11 repelling beads joined by 10 springs into a tree

Classical beads a to k move in three dimensions. Each of the springs ab, bc, bi, bj, bk, cd, cg, ch, de, df has the energy r²/2, and each of the 55 pairs of beads adds 1/r³, r being their distance. Springs can cross. Enclose the lowest energy E₀.

Bounds are rounded outwards (lower ones down, upper ones up), the best c down, and energies in other dimensions up. Unless stated otherwise, gaps come from the printed bounds.

For any w > 0, 1/r³ ≥ m(w) − wr²/2 with m = (5/2)(w/3)^(3/5), and equality at w = 3/r⁵. Giving each pair a weight w leaves Σ m(w) plus a quadratic form in the positions, with the matrix Ω = L − L(w), where L is the springs' graph Laplacian and L(w) that of the weights. So Ω ⪰ 0 proves E₀ ≥ Σ m(w).

Equal weights. The degrees are 1, 5, 4, 3, 1, 1, 1, 1, 1, 1, 1, and det(λ − L) = λ(λ − 1)⁵(λ⁵ − 15λ⁴ + 76λ³ − 146λ² + 79λ − 11). Its lowest nonzero root, 0.2165, must cover the eigenvalue 11w of L(w), so w = 0.01968 (rounded down) and E₀ ≥ 6.73.

Paths. There are 10, 19, 18, 8 pairs at graph distances D = 1, 2, 3, 4. Try w = c/D⁵. By Cauchy–Schwarz a pair's r² is at most D times the sum of r² along a shortest path, so it loads each spring there by c/D⁴, shared equally among such paths. The loads, divided by c, are
bc: 1 + 7/16 + 14/81 + 8/256 = 1.6416
cd: 1 + 5/16 + 10/81 + 8/256 = 1.4672
ab bi bj bk: 1 + 4/16 + 3/81 + 2/256 = 1.2948
cg ch: 1 + 3/16 + 6/81 = 1.2616
de df: 1 + 2/16 + 3/81 + 4/256 = 1.1777
Loads up to 1 keep Ω ⪰ 0, so c ≈ 0.6092. The unrounded c gives m ≈ 0.9605, 0.1201, 0.0356, 0.0150 and E₀ ≥ 12.64. Testing Ω directly allows c = 0.7381, for 14.19.

Free weights. E is convex in the Gram matrix of the beads, so its minimum in 10 dimensions is easy to find, and its unrounded distances give the best w, here rounded down.
pairs | D | r | w | m | r in 3D
ab bi bj bk | 1 | 1.367 | 0.627 | 0.9773 | 1.38
bc | 1 | 1.518 | 0.372 | 0.7145 | 1.54
cd | 1 | 1.431 | 0.5 | 0.8532 | 1.44
cg ch | 1 | 1.348 | 0.674 | 1.0206 | 1.35
de df | 1 | 1.312 | 0.77 | 1.1055 | 1.31
ac ci cj ck | 2 | 2.366 | 0.0404 | 0.1886 | 2.28–2.52
ai aj ak ij ik jk | 2 | 2.097 | 0.074 | 0.2711 | 1.84–2.69
bd | 2 | 2.613 | 0.0246 | 0.1400 | 2.63
bg bh | 2 | 2.358 | 0.0411 | 0.1905 | 2.42
ce cf | 2 | 2.464 | 0.033 | 0.1670 | 2.49
dg dh | 2 | 2.186 | 0.0601 | 0.2393 | 2.18
ef | 2 | 2.071 | 0.0786 | 0.2811 | 2.03
gh | 2 | 2.075 | 0.078 | 0.2798 | 1.98
ad di dj dk | 3 | 3.302 | 0.00764 | 0.0694 | 3.03–3.83
ag ah gi gj gk hi hj hk | 3 | 3.048 | 0.0113 | 0.0878 | 2.52–3.51
be bf | 3 | 3.512 | 0.00561 | 0.0577 | 3.55
eg eh fg fh | 3 | 3.044 | 0.0114 | 0.0883 | 2.71–3.37
ae af ei ej ek fi fj fk | 4 | 4.108 | 0.00256 | 0.0360 | 3.67–4.76
Ω has the diagonal 0.075, 2.002, 1.552, 0.785, 0.08, 0.08, 0.079, 0.079, 0.075, 0.075, 0.075, and exact elimination finds only the positive pivots 0.08, 0.153, 0.334, 0.434, 0.0008, 0.0006, 0.0007, 0.0007, 0.0008, 0.0006. So E₀ ≥ 15.74. Weights of 14 digits (0.01 s) give 15.75, and with the best of 150 descents in 3D,
15.75 ≤ E₀ ≤ 15.96.

Relative to the upper bound, the gap is 58% with equal weights, 21% with paths, 11% with the best c and 1.3% with free weights. The relaxed optimum spans 7 dimensions (numerically), with Σx² = 23.1, 5.11, 2.20, 2.20, 2.20, 2.15, 2.15 along its principal axes. The trial has Σx² = 24.4, 7.98, 7.65. Of the gap, from unrounded values, 0.3% is the quadratic form Ω, and the tangents lose 99.7%, led by the rows of ai (60.5%), ag (19.6%) and eg (6.5%). The best energies found in 1D (38.33) and in 2D (16.82) obey the same bound.